Raising a 2-RDM bound without knowing the answer: 10 electrons in 8 orbitals of maleic anhydride with its C5–O6 bond stretched to 2.35 Å

Maleic anhydride (C₄H₂O₃, SMILES O=C1C=CC(=O)O1, with its heavy atoms numbered from the left), with its C5–O6 bond stretched from 1.19 to 2.35 Å. It lies in the xy plane. Bond lengths in Å: C4–C5 1.49. We keep 10 electrons in 8 atom-centred combinations of RHF/6-31G orbitals, and freeze the other 40. They are 1 = sp(C5), 2 = sp(C4→C5), 3 = sp(C5→C4), 4 = s(O6), 5 = pz(O6), 6 = p(O6), 7 = pz(C5), 8 = p′(O6).

H = Σ h_pq E_pq + ½ Σ (pq|rs)(E_pq E_rs − δ_qr E_ps), where E_pq = a_p†a_q + b_p†b_q, and a and b annihilate up and down electrons. Our bounds are for this finite model, defined by these rounded integrals, with h_pq = h_qp, (pq|rs) = (qp|rs) = (rs|pq) and all others zero. Repulsion integrals under 3 were replaced by their mean field. All energies are in millihartree.
h11 = −3626, h22 = −2675, h33 = −3311, h44 = −5671, h55 = −4998, h66 = −4996, h77 = −3012, h88 = −5079, h12 = −138, h13 = −89, h14 = −30, h16 = −2, h18 = −36, h23 = −508, h24 = −12, h26 = −11, h28 = 11, h34 = 12, h36 = −5, h38 = −9, h46 = −5, h48 = 168, h57 = 11, h68 = 1
(11|11) = 692, (11|22) = 334, (11|33) = 557, (11|44) = 271, (11|55) = 268, (11|66) = 268, (11|77) = 539, (11|88) = 290, (22|22) = 805, (22|33) = 502, (22|44) = 162, (22|55) = 162, (22|66) = 163, (22|77) = 372, (22|88) = 168, (33|33) = 816, (33|44) = 206, (33|55) = 204, (33|66) = 205, (33|77) = 587, (33|88) = 216, (44|44) = 796, (44|55) = 765, (44|66) = 764, (44|77) = 209, (44|88) = 771, (55|55) = 793, (55|66) = 713, (55|77) = 208, (55|88) = 720, (66|66) = 791, (66|77) = 207, (66|88) = 719, (77|77) = 565, (77|88) = 220, (88|88) = 807
(12|12) = 9, (13|13) = 42, (17|17) = 75, (18|18) = 4, (23|23) = 14, (37|37) = 59, (45|45) = 156, (46|46) = 156, (48|48) = 156, (56|56) = 39, (58|58) = 40, (68|68) = 40
(11|12) = 29, (11|13) = −6, (11|14) = −12, (11|23) = −8, (11|34) = 3, (11|48) = −46, (22|12) = −48, (22|13) = 28, (22|14) = −5, (22|23) = 20, (22|28) = 3, (22|34) = 4, (22|36) = −3, (22|38) = −4, (22|46) = 5, (22|48) = −17, (33|13) = 32, (33|14) = −12, (33|18) = 5, (33|23) = 23, (33|34) = 7, (33|36) = −6, (33|38) = −7, (33|48) = −28, (33|57) = −4, (44|12) = 11, (44|13) = −7, (44|14) = 3, (44|18) = 24, (44|26) = 3, (44|48) = 5, (44|57) = −5, (55|12) = 11, (55|13) = −7, (55|18) = 21, (55|26) = 3, (55|48) = −6, (55|57) = −5, (66|12) = 11, (66|13) = −7, (66|18) = 21, (66|26) = 3, (66|48) = −7, (66|57) = −4, (77|12) = 10, (77|13) = 13, (77|14) = −11, (77|18) = 3, (77|34) = 4, (77|36) = −3, (77|38) = −3, (77|48) = −29, (77|57) = −3, (88|12) = 12, (88|13) = −9, (88|14) = 3, (88|18) = 24, (88|26) = 3, (88|34) = −3, (88|48) = −16, (88|57) = −4
(12|13) = −8, (12|23) = −3, (12|48) = −3, (13|23) = 7, (13|46) = 4, (13|48) = 3, (14|48) = 8, (17|27) = 4, (17|37) = 36, (17|45) = 7, (17|58) = −3, (18|48) = 7, (45|58) = −5, (46|68) = −5

We want a good lower bound on the energy E of the lowest singlet, and will compare with a trial state only at the end. The variational 2-RDM (two-electron reduced density matrix) lower bound, or bootstrap, is a semidefinite program. Its unknowns are the one- and two-body moments (expectation values), and it minimizes ⟨H⟩ under conditions that the true state meets. The moments that it finds, the minimizer, need not be those of any state. They can be taken real, and averaged over spin rotations and the changes of orbitals' signs that leave H unchanged. We start with the sum rules ⟨N⟩ = 10, ⟨E_pq N⟩ = 10⟨E_pq⟩ and ⟨S²⟩ = 0, and with ⟨O†O⟩ ≥ 0 for every O that removes two electrons (the P condition), adds two (Q) or moves one (G). At each step we try further conditions, going on to larger ones, up to a limit, if none gains much. We shortlist them by their results, and from that list keep the cheapest that gains at least two thirds as much as the best.

For orbital 1, say, α1 = a1†a1, β1 = b1†b1, α1′ = 1 − α1, n1 = E11, m1 = 2 − n1, q1 = n1 − 1, S1 is its spin, and z1 and s1 project on zero and single occupation. Numbers are computed in floating point unless they are called proved. Proved bounds are rounded outwards. Unproved energies and gains can be off by 1 in their last digit, as we round them so that they add up. Working uses the printed numbers, an expectation value given without working uses the unrounded moments, and a 0 may be a small number rounded.

Step 1. P, Q and G give −26537.147. We show a few of the moments, rounded, in units of 10⁻⁴.
moment | meaning | minimizer
q5 | excess electrons in pz(O6) | 4774
q7 | excess electrons in pz(C5) | −4747
q1 | excess electrons in sp(C5) | 3242
q5q7 | excess electrons in pz(O6) times excess electrons in pz(C5) | −4835
q2q3 | excess electrons in sp(C4→C5) times excess electrons in sp(C5→C4) | −3913
q1q7 | excess electrons in sp(C5) times excess electrons in pz(C5) | −3451
S2·S3 | spin correlation of sp(C4→C5) and sp(C5→C4) | −4319
S1·S8 | spin correlation of sp(C5) and p′(O6) | −4206
S5·S7 | spin correlation of pz(O6) and pz(C5) | −3105
E32 | an electron from sp(C4→C5) to sp(C5→C4) | 9619
E81E75 | electrons from sp(C5) to p′(O6) and from pz(O6) to pz(C5) | −8228
E81 | an electron from sp(C5) to p′(O6) | −5774

Erdahl's T1 condition is ⟨O†O + OO†⟩ ≥ 0 for any sum O of products of three annihilators. The three-body terms cancel. T2 is like T1, but for products of a creator followed by two annihilators. The negative eigenvalues of the whole T1 matrix, over spin orbitals, add up to −6450 in those units, with most weight on products of the orbitals 177 (9%), 178 (6%), 118 (6%) and 237 (6%). Those of T2 add up to −37905, led by 5†18 (4%), 8†17 (4%), 5†17 (4%) and 8†57 (3%).

To find the numbered tests, we scan thousands of simple inequalities at the minimizer, and pick a few that it breaks, favouring short ones with a large estimated gain.

(1) This tests the amplitude for moving an electron from sp(C5) to p′(O6) with the T1 operators u = a1a7b7, v = a5a7b8 and w = a7b7a8, writing (u,v) for ⟨u†v + vu†⟩.
(u,u) = ⟨α1α7β7 + α1′α7′β7′⟩ = ⟨1 − α1 − α7 − β7 + α1α7 + α1β7 + α7β7⟩ = 773
(v,v) = ⟨α5α7β8 + α5′α7′β8′⟩ = ⟨1 − α5 − α7 − β8 + α5α7 + α5β8 + α7β8⟩ = 462
(w,w) = ⟨α7β7α8 + α7′β7′α8′⟩ = ⟨1 − α7 − β7 − α8 + α7β7 + α7α8 + β7α8⟩ = 4166
(u,v) = ⟨a5†b8†b7a1⟩ = −141
(u,w) = ⟨−a8†a1 + a8†a1α7 + a8†a1β7⟩ = 1998
(v,w) = ⟨a8†b7†b8a5⟩ = 371
For O = 2u + v − w, (O,O) = 4(773) + 462 + 4166 + 4(−141) − 4(1998) − 2(371) = −1578, which is impossible.

(2) X = q8 − q7 takes integer values, so X² ≥ X.
⟨X⟩ = ⟨q8 − q7⟩ = −2306 − (−4747) = 2441
⟨X²⟩ = ⟨2 − s7 − s8 − 2 q7q8⟩ = 20000 − 5004 − 6343 − 2(3336) = 1981
⟨½X(X − 1)⟩ = ½(1981) − ½(2441) = −230, which is impossible.

T2′ extends T2 by letting each of its two squares add its own single annihilators, on any of the same orbitals, to O. Braces limit O to some orbitals. Three sets in braces give the orbitals for each of O's three factors. Doublet or quartet limits O to that spin.
A condition's cost is its number of Lagrange multipliers: one for an equation or inequality, and r(r + 1)/2 for each spin block with r rows, which makes 6304 for P, Q and G. Its least eigenvalue is that of its matrix at the current minimizer, in the moments' units, with a row for each distinct product of operators. Its gain is the rise in the bound when we add it and solve again.
To search for good orbitals for a type of condition, we estimate the gains of many choices, solve with up to three of the most promising, and list the best. Other candidates may just take the orbitals of a numbered test. In all we solve with 11 conditions, and list 7.
condition | cost | least eigenvalue | gain
T1 on {7}{7,8}{1,5,7} | 31 | −293 | 1.076
(2) for every choice of orbitals | 56 | – | 0.234
T2 on {1,2,3} | 423 | −62 | 1.318
T2′ on {1,7,8} | 606 | −418 | 2.986
quartet T2 on {1,5,8}†{1,2,5,7,8}{2,3,5,7,8} | 1035 | −451 | 4.098
T2 on {1,5,8}†{1,7}{1,3,5,7,8} | 1407 | −543 | 3.677
quartet T1 | 1596 | −61 | 1.633
We keep T2′ on {1,7,8}, and the bound rises to −26534.161.

Step 2. From here on we mostly pick moments that have changed a lot, or that a test below depends on.
moment | meaning | last minimizer | minimizer
q8 | excess electrons in p′(O6) | −2306 | −2018
S1·S6 | spin correlation of sp(C5) and p(O6) | −21 | −180
S6·S7 | spin correlation of p(O6) and pz(C5) | −378 | −141
E31 | an electron from sp(C5) to sp(C5→C4) | 779 | 880
E31q7 | an electron from sp(C5) to sp(C5→C4), times excess electrons in pz(C5) | −134 | −170

The negative eigenvalues of T1 add up to −4683, led by 117 (8%), 237 (8%), 557 (5%) and 188 (5%). Those of T2 add up to −25561, led by 8†17 (4%), 5†18 (4%), 8†57 (3%) and 1†58 (3%).

(3) X = q5 + q8 − m6, the electrons in pz(O6), p(O6) and p′(O6) less 4, takes integer values, so X² ≥ X.
⟨X⟩ = ⟨q5 + q8 − m6⟩ = 4421 + (−2018) − 586 = 1817
⟨X²⟩ = ⟨2 + m6 − s5 + 2 z6 − s8 − 2 q5m6 + 2 q5q8 − 2 m6q8⟩ = 20000 + 586 − 5225 + 2(129) − 6328 − 2(579) + 2(−2934) − 2(358) = 1549
⟨½X(X − 1)⟩ = ½(1549) − ½(1817) = −134, which is impossible.

(4) X = α5 + β5 + α8 + β8 − α6′ − 2 takes integer values, so X(X − 1) ≥ 0.
⟨½X(X − 1)⟩ = ⟨3 − 2 α5 − 2 β5 + 3 α6′ − 2 α8 − 2 β8 + α5β5 − α5α6′ − β5α6′ + α5α8 + β5α8 + α5β8 + β5β8 − α6′α8 − α6′β8 + α8β8⟩ = 30000 − 2(7210) − 2(7210) + 3(293) − 2(3991) − 2(3991) + 4598 − 291 − 292 + 2680 + 2055 + 2055 + 2680 − 219 − 253 + 827 = −85, which is impossible.

(5) This tests the amplitude for moving an electron from sp(C5) to sp(C5→C4) with the T1 operators u = a2a3b7, v = a1a2b7 and w = b2a3a7.
(u,u) = ⟨α2α3β7 + α2′α3′β7′⟩ = ⟨1 − α2 − α3 − β7 + α2α3 + α2β7 + α3β7⟩ = 54
(v,v) = ⟨α1α2β7 + α1′α2′β7′⟩ = ⟨1 − α1 − α2 − β7 + α1α2 + α1β7 + α2β7⟩ = 1388
(w,w) = ⟨β2α3α7 + β2′α3′α7′⟩ = ⟨1 − β2 − α3 − α7 + β2α3 + β2α7 + α3α7⟩ = 3121
(u,v) = ⟨a3†a1 − a3†a1α2 − a3†a1β7⟩ = 331
(u,w) = ⟨−a2†b7†b2a7⟩ = −200
(v,w) = 0
For O = 13u − 3v + w, (O,O) = 169(54) + 9(1388) + 3121 − 78(331) + 26(−200) − 6(0) = −6279, which is impossible.

We can ask that a few orbitals have a positive reduced density matrix, with only the electron numbers and spins that the other orbitals can complete. Its higher moments are new unknowns, shared with any other condition on those orbitals. A density matrix has a row for each allowed state. Higher moments are chosen to make the least eigenvalue as large as possible, even where kept conditions share them.
We solve with 12 conditions, and list 9.
condition | cost | least eigenvalue | gain
T1 on {2}{7}{1,3} | 13 | −55 | 1.074
(3) for every choice of orbitals | 56 | – | 0.424
density matrix of {5,6,8} | 105 | −1.4 | 0.408
(4) for every choice of orbitals | 168 | – | 0.180
T1 on {1,2,3,7} | 220 | −67 | 3.017
T2′ on {1,2,3} | 606 | −51 | 1.225
density matrix of {1,2,3,7} | 902 | −1.9 | 5.840
quartet T2 on {1,5,8}†{1,2,5,7,8}{2,3,5,7,8} | 1035 | −359 | 2.544
quartet T2 on {1,3,5,8}†{1,3,5,7,8}{2,3,5,7,8} | 1830 | −366 | 3.070
We keep the density matrix of {1,2,3,7}, and the bound rises to −26528.321.

Step 3. The unit is now 10⁻³.
moment | meaning | last minimizer | minimizer
s7 | pz(C5) singly occupied | 516 | 532
S2·S5 | spin correlation of sp(C4→C5) and pz(O6) | 21 | 13
S6·S7 | spin correlation of p(O6) and pz(C5) | −14 | −6
E32 | an electron from sp(C4→C5) to sp(C5→C4) | 958 | 963
E75m5 | an electron from pz(O6) to pz(C5), times holes in pz(O6) | 25 | 32

The negative eigenvalues of T1 add up to −381, led by 117 (8%), 557 (8%), 188 (8%) and 588 (6%). Those of T2 add up to −1964, led by 8†57 (6%), 5†18 (5%), 8†17 (5%) and 1†58 (4%).

(6) This tests the amplitude for moving two electrons from pz(O6) to sp(C5) and p′(O6) with the T1 operators u = a5b5a7, v = a5a7b7, w = a1b7a8 and x = b1a7a8.
(u,u) = ⟨α5β5α7 + α5′β5′α7′⟩ = ⟨1 − α5 − β5 − α7 + α5β5 + α5α7 + β5α7⟩ = 3
(v,v) = ⟨α5α7β7 + α5′α7′β7′⟩ = ⟨1 − α5 − α7 − β7 + α5α7 + α5β7 + α7β7⟩ = 2
(w,w) = ⟨α1β7α8 + α1′β7′α8′⟩ = ⟨1 − α1 − β7 − α8 + α1β7 + α1α8 + β7α8⟩ = 46
(x,x) = ⟨β1α7α8 + β1′α7′α8′⟩ = ⟨1 − β1 − α7 − α8 + β1α7 + β1α8 + α7α8⟩ = 194
(u,v) = ⟨b7†b5 − b7†b5α5 − b7†b5α7⟩ = 6
(u,w) = 0
(u,x) = ⟨a8†b1†b5a5⟩ = −38
(v,w) = ⟨−a1†a8†a7a5⟩ = 12
(v,x) = ⟨−a8†b1†b7a5⟩ = 33
(w,x) = ⟨−a1†b7†b1a7⟩ = 70
For O = 2u − 2v − w + x, (O,O) = 4(3) + 4(2) + 46 + 194 − 8(6) − 4(0) + 4(−38) + 4(12) − 4(33) − 2(70) = −164, which is impossible.

We solve with 5 conditions, and list 4.
condition | cost | least eigenvalue | gain
T1 on {1,5,7,8} | 220 | −31 | 0.903
density matrix of {1,5,7,8} | 902 | −1.2 | 3.931
density matrix of {1,2,7,8} | 902 | −0.33 | 6.229
quartet T2 on {1,3,5,8}†{1,3,5,7,8}{2,3,5,7,8} | 1830 | −39 | 1.924
We keep the density matrix of {1,2,7,8}, and the bound rises to −26522.092.

Step 4.
moment | meaning | last minimizer | minimizer
q7 | excess electrons in pz(C5) | −453 | −382
s5 | pz(O6) singly occupied | 530 | 605
s7 | pz(C5) singly occupied | 532 | 606
E14 | an electron from s(O6) to sp(C5) | 32 | 38
E84² | a pair from s(O6) to p′(O6) | −41 | −46

The negative eigenvalues of T1 add up to −271, led by 588 (11%), 117 (10%), 157 (6%) and 788 (6%). Those of T2 add up to −1260, led by 8†17 (7%), 1†58 (7%), 1†78 (3%) and 8†15 (3%).

We solve with 14 conditions, and list 10.
condition | cost | least eigenvalue | gain
quartet T1 on {1,2,3,5,6,7,8} | 630 | −3.5 | 0.092
quartet T1 | 1596 | −3.6 | 0.139
T2 on {1,5,7,8} | 2380 | −25 | 0.522
T1 on {1,2,3,5,7,8} | 2695 | −28 | 1.325
T1 on {1,3,5,6,7}{2,3,5,7,8}{1,2,5,6,7,8} | 6516 | −29 | 1.787
T1 on {1,2,3,5,6,7,8} | 6958 | −29 | 1.816
quartet T2 on {1,2,3,4,8}†{1,2,5,6,7}{2,3,4,5,6,7,8} | 7875 | −29 | 1.402
T2 on {1,3,5,7,8}†{1,2,7,8}{1,5,7,8} | 7945 | −27 | 0.651
T2 on {1,2,5,7,8}†{1,3,7,8}{1,2,5,7,8} | 14575 | −29 | 1.100
all of T1 | 15792 | −31 | 2.589
We keep T1 on {1,3,5,6,7}{2,3,5,7,8}{1,2,5,6,7,8}, and the bound rises to −26520.305.

Step 5. The unit is now 10⁻⁴.
moment | meaning | last minimizer | minimizer
s8 | p′(O6) singly occupied | 6536 | 6357
S1·S6 | spin correlation of sp(C5) and p(O6) | −62 | −31
S3·S8 | spin correlation of sp(C5→C4) and p′(O6) | −266 | −221
E32 | an electron from sp(C4→C5) to sp(C5→C4) | 9636 | 9649
E84² | a pair from s(O6) to p′(O6) | −462 | −499

The negative eigenvalues of T1 add up to −338, led by 123 (10%), 235 (7%), 234 (7%) and 147 (7%). Those of T2 add up to −2980, led by 8†23 (3%), 1†58 (3%), 4†47 (3%) and 4†14 (2%).

We solve with 4 conditions, and list 3.
condition | cost | least eigenvalue | gain
T2′ on {1,3,4,8} | 2928 | −14 | 0.340
all of T1 | 15792 | −33 | 0.802
T2 on {1,3,4,8}†{2,3,4,7,8}{1,2,3,4,5,6,8} | 28486 | −25 | 0.727
We keep all of T1, and the bound rises to −26519.503.

We stop here, as the conditions' gains have become small next to their total so far.

How much is still missing? The bound has risen by 17.644, while the sum of T2's negative eigenvalues, in units of 10⁻³, has gone from −3790 to −145. But that sum can't see what T2 itself misses, so a small one doesn't mean a small gap. To know, we need an upper bound.
A configuration lists the number of electrons in each orbital. The upper bound comes from a trial state, here the lowest singlet eigenvector, at −26515.120. Its main configurations, with their weights rounded down, are 11121211 29.4%, 21122200 16.6%, 12021211 10.9%, 10221211 10.4%, 22022200 6.3%, 20222200 5.8%. So the gap was 22.027 and is now 4.383, with 80% of it closed.

These five additions cost 24718. Leaving out each addition in turn would lose 0.000, 1.306, 4.266, 0.000 and 0.802. So T1 on {1,3,5,6,7}{2,3,5,7,8}{1,2,5,6,7,8}, for one, could now be dropped. For comparison, P, Q and G would leave 9.383 with all of T1 at a cost of 15792, or 4.580 with all of T2′ at a cost of 164856.

For the conditions that we kept, the Lagrange multipliers write H as a constant plus terms with nonnegative expectation values (a sum-of-squares certificate, too long to print). Rounding them and the trial state, checking in exact arithmetic and rounding the result outwards proves −26519.504 ≤ E ≤ −26515.120.
Evaluating the certificate in the trial state shows where the remaining gap is, rounded so as to add up: 0.109 in P, 0.420 in Q, 1.461 in G, 0.470 in the density matrix of {1,2,3,7}, 0.790 in the density matrix of {1,2,7,8} and 1.133 in all of T1. The other conditions have under 0.001 each.